Certifying the spin gap of a sawtooth ring of 3 triangles in the extended Hubbard model

The six sites have one orbital each, and the nine bonds are 1–2–3, 1–3, 1–4, 1–5, 2–4, 2–6, 3–5 and 3–6. The Hamiltonian is H = −t Σ hᵢⱼ + U Σ nᵢ↑nᵢ↓ + V Σ (nᵢ − 1)(nⱼ − 1), where hᵢⱼ = Σσ (c†ᵢσ cⱼσ + h.c.) hops along a bond. Here t = −1, U = 3 and V = 1 on the bonds, so energies are in units of |t|.

For seven electrons in this finite lattice model, E(S) is the lowest energy with total spin S. Which spin lies lowest, and by how much?

Bounds are rounded outwards (lower ones down, upper ones up). Gaps and percentages come from the rounded numbers.

The one-electron levels are −1.618 (twice), −1.236, 0.618 (twice) and 3.236, so seven free electrons leave an open shell, with one in the two orbitals at 0.618.

S | multiplets | free electrons | E(S) ≤ (numerical eigenvector)
1/2 | 210 | −8.33 | −3.669
3/2 | 84 | −6.47 | −2.325
5/2 | 6 | −1.62 | 1.382

The trial states suggest Δ = E(3/2) − E(1/2) ≈ 1.344, but a positive lower bound on Δ needs a lower bound on E(3/2) above −3.669. We minimize ⟨H⟩ over moments for which ⟨A†B⟩ is a positive semidefinite matrix, and verify the dual solution in interval arithmetic. The sector enters as ⟨A†Z⟩ = 0 for Z = Σnᵢ − 7 and the total Sᶻ − S and S⁺, which annihilate a multiplet's top state. Operators that lead to an impossible sector are set to annihilate the state. Moments are averaged over the six permutations of the sites that preserve H. Rung 0 draws A and B from 1, cᵢσ, nᵢ, nᵢ↑nᵢ↓, cᵢ↑cᵢ↓ and the spins Sᵢ, and each later rung adds a family, all together with adjoints, spin-rotated images and i ↔ j.

rung | added | moments | seconds | E(1/2) ≥ | E(3/2) ≥ | Δ ≥ | Δ ≤
0 | – | 52 and 52 | 0.08 | −5.684 | −3.826 | −0.157 | 3.359
1 | nᵢ↓cᵢ↑ on the 6 sites | 72 and 72 | 0.07 | −4.711 | −3.131 | 0.538 | 2.386
2 | c†c and cc on all 15 pairs (the D, Q and G conditions) | 232 and 232 | 0.5 | −3.784 | −2.329 | 1.340 | 1.459
3 | Sᶻᵢcⱼ↑ + S⁻ᵢcⱼ↓ on the 9 bonds | 298 and 298 | 0.7 | −3.776 | −2.329 | 1.340 | 1.451
4 | nᵢcⱼ↑ on the 9 bonds | 407 and 407 | 1.0 | −3.755 | −2.329 | 1.340 | 1.430
5 | c†ⱼ↓cᵢ↑cᵢ↓ on the 9 bonds | 548 and 548 | 1.8 | −3.743 | −2.328 | 1.341 | 1.418
6 | Sᶻᵢcₖ↑ + S⁻ᵢcₖ↓ on the 6 pairs i, k two bonds apart | 681 and 681 | 4.1 | −3.727 | −2.327 | 1.342 | 1.402

Rung 1 is the first to prove Δ > 0, and the last bracket is 4.5% as wide as the expected gap. For the other spins, a certified diagonalization gives E(5/2) ≥ 1.381. So the ground state is a doublet, and these bounds put every other spin at least 1.342 higher. Here the sectors are small enough for verified Cholesky factorizations of H − E. With the numerical eigenvectors they give −3.6695 ≤ E(1/2) ≤ −3.6694 and −2.3255 ≤ E(3/2) ≤ −2.3254, so 1.3439 ≤ Δ ≤ 1.3441. The differences of each rung's two lower bounds, 1.580, 1.455, 1.447, 1.426, 1.415 and 1.400 from rung 1 on, are only estimates. At rung 6, a rotation-invariant mixture with only ⟨S²⟩ ≥ 15/4 has 308 moments and gives E(3/2) ≥ −2.409, a loss of 0.082. Keeping Sᶻ = 3/2 but dropping the condition on S⁺ gives −2.327, with no loss at these digits.

Some uncertified moments at rung 6, beside the symmetry-averaged trial states', are:

moment | S = 1/2, optimum | S = 1/2, trial | S = 3/2, optimum | S = 3/2, trial
⟨Sᶻ₁⟩ | 0.035 | 0.032 | 0.112 | 0.112
⟨Sᶻ₄⟩ | 0.131 | 0.135 | 0.388 | 0.388
⟨h₁₂⟩ | −0.638 | −0.647 | −0.994 | −0.996
⟨h₁₄⟩ | −0.991 | −0.996 | −0.533 | −0.533
electrons per orbital at −1.618 | 1.948 | 1.958 | 1.965 | 1.967
electrons per orbital at −1.236 | 1.926 | 1.927 | 1.022 | 1.019
electrons per orbital at 0.618 | 0.570 | 0.562 | 0.991 | 0.991
electrons per orbital at 3.236 | 0.038 | 0.033 | 0.066 | 0.066

For other values of V the first rungs give these lower bounds on Δ.

V | E(1/2) ≤ | E(3/2) ≤ | difference | rung 1 | rung 2 | rung 3 | rung 4 | rung 5 | rung 6
0 | −3.098 | −2.071 | 1.027 | 0.814 | 1.026 | 1.026 | 1.026 | 1.026 | 1.026
0.375 | −3.284 | −2.159 | 1.125 | 0.718 | 1.123 | 1.123 | 1.123 | 1.123 | 1.123
0.75 | −3.502 | −2.256 | 1.246 | 0.614 | 1.243 | 1.243 | 1.243 | 1.244 | 1.245
1.5 | −4.072 | −2.477 | 1.595 | 0.374 | 1.585 | 1.585 | 1.585 | 1.586 | 1.586
3 | −6.053 | −4.085 | 1.968 | −0.023 | 1.920 | 1.920 | 1.920 | 1.920 | 1.921